Lowest level of an undecomino with repulsive, hard and free walls

A B · ·
C D E ·
F G H I
J K · ·

In the union of these 11 unit squares, a particle has the energy ∫|∇ψ|² + ∮αψ², so that ∂ψ/∂n + αψ = 0 on the boundary. Here α = 0 (free, or Neumann) along the bottom of HI; α = ∞ (hard, ψ = 0) along the top of I; and α = 0.5 on every other wall. Bound the lowest eigenvalue λ, in the continuum. How does λ respond to a change of one wall?

Bounds are rounded outwards (lower ones down, upper ones up). Gaps come from the printed bounds.

Along a straight run of squares, the energy per unit probability is at least the lowest level of an interval with the same length and end coefficients.

direction | runs | length | α at the ends | level ≥
along x | AB, JK | 2 | 0.5, 0.5 | 0.426
along x | CDE | 3 | 0.5, 0.5 | 0.264
along x | FGHI | 4 | 0.5, 0.5 | 0.185
along y | ACFJ, BDGK | 4 | 0.5, 0.5 | 0.185
along y | EH | 2 | 0, 0.5 | 0.185
along y | I | 1 | 0, ∞ | 2.467

No square's two runs are cheaper than F's, so slicing gives λ ≥ 0.37.

From above, try a piecewise bilinear ψ with these corner values:

10 12 10  ·  ·
14 17 12  7  ·
15 19 15  0  0
14 18 14  7  2
10 13 10  ·  ·

Summed over A to K, ∫|∇ψ|² = (160 + 156 + 88 + 160 + 724 + 102 + 102 + 844 + 184 + 196 + 196)/6 = 1456/3 and ∫ψ² = (6400 + 5928 + 9550 + 9010 + 2938 + 9852 + 9852 + 3322 + 268 + 6904 + 6904)/36 = 17732/9. The integral of ψ² is 4790/3 where α = 0.5. So λ ≤ 11553/17732 ≤ 0.6516.

Hersch's method gives each shared edge its own number p, and adds p∫ψ² over that edge to the energy on one side and −p∫ψ² on the other, which changes nothing in total. Each square then separates into intervals with these Robin coefficients at their ends (α at walls), and λ is at least the lowest square's level. The table gives each interval's two coefficients and its ground state, with rounded constants and coordinates measured within the square, and adds up the exact levels, each rounded down.

square | x ends: ground state | y ends: ground state | level ≥
A | (0.5, −0.03): cos(0.626x − 0.67) | (−0.22, 0.5): cos(0.394y + 0.51) | 0.391 + 0.155 = 0.546
B | (0.03, 0.5): cos(0.679x − 0.044) | (−0.27, 0.5): sin(0.297(1−y) + 0.54) | 0.460 + 0.088 = 0.548
C | (0.5, −0.07): cos(0.587x − 0.71) | (0, 0.22): cos(0.453y) | 0.344 + 0.204 = 0.548
D | (0.07, 0.3): cos(0.589x − 0.12) | (−0.04, 0.27): cos(0.451y + 0.088) | 0.347 + 0.203 = 0.550
E | (−0.3, 0.5): sin(0.216(1−x) + 0.41) | (0.07, 0.5): cos(0.711y − 0.098) | 0.046 + 0.505 = 0.551
F | (0.5, −0.06): cos(0.597x − 0.70) | (0.2, 0): cos(0.433(1−y)) | 0.356 + 0.187 = 0.543
G | (0.06, 0.19): cos(0.491x − 0.12) | (0.29, 0.04): cos(0.554y − 0.48) | 0.240 + 0.307 = 0.547
H | (−0.19, 1.3): sin(0.789(1−x) + 0.55) | (0, −0.07): cosh(0.268y) | 0.622 − 0.072 = 0.550
I | (−1.3, 0.5): cosh(1.38(1−x) + 0.38) | (0, ∞): cos(πy/2) | −1.903 + 2.467 = 0.564
J | (0.5, −0.05): cos(0.607x − 0.69) | (0.5, −0.2): cos(0.426y − 0.86) | 0.368 + 0.181 = 0.549
K | (0.05, 0.5): cos(0.695x − 0.072) | (0.5, −0.29): sin(0.246y + 0.46) | 0.483 + 0.060 = 0.543

Hence λ ≥ 0.543, set by F and K. Subdividing tightens this. Each row below uses the optimal p on its grid for the lower bound, and Rayleigh–Ritz with piecewise biquadratic functions for the upper one. Graded parts grow as 1:3:5:… from both ends.

parts per side | numbers p | functions | lower | upper | gap/upper | time
1 | 14 | 58 | 0.548 | 0.601 | 8.8% | 10 ms
2 equal | 72 | 204 | 0.558 | 0.594 | 6.1% | 20 ms
4 graded | 320 | 760 | 0.569 | 0.587 | 3.1% | 40 ms
8 graded | 1344 | 2928 | 0.5761 | 0.5832 | 1.2% | 0.2 s
16 graded | 5504 | 11488 | 0.5790 | 0.5821 | 0.53% | 0.7 s

With a single wall changed, the same two methods give these enclosures of λ, for seven of the ten walls.

wall | α | lower | upper
top of I | ∞ → 0 | 0.4428 | 0.4430
bottom of HI | 0 → ∞ | 0.7120 | 0.7196
top of AB | 0.5 → 0 | 0.4860 | 0.4895
left of ACFJ | 0.5 → 0 | 0.3678 | 0.3704
right of K | 0.5 → 0 | 0.5318 | 0.5360
right of E | 0.5 → 0 | 0.5567 | 0.5627
bottom of JK | 0.5 → 0 | 0.4816 | 0.4850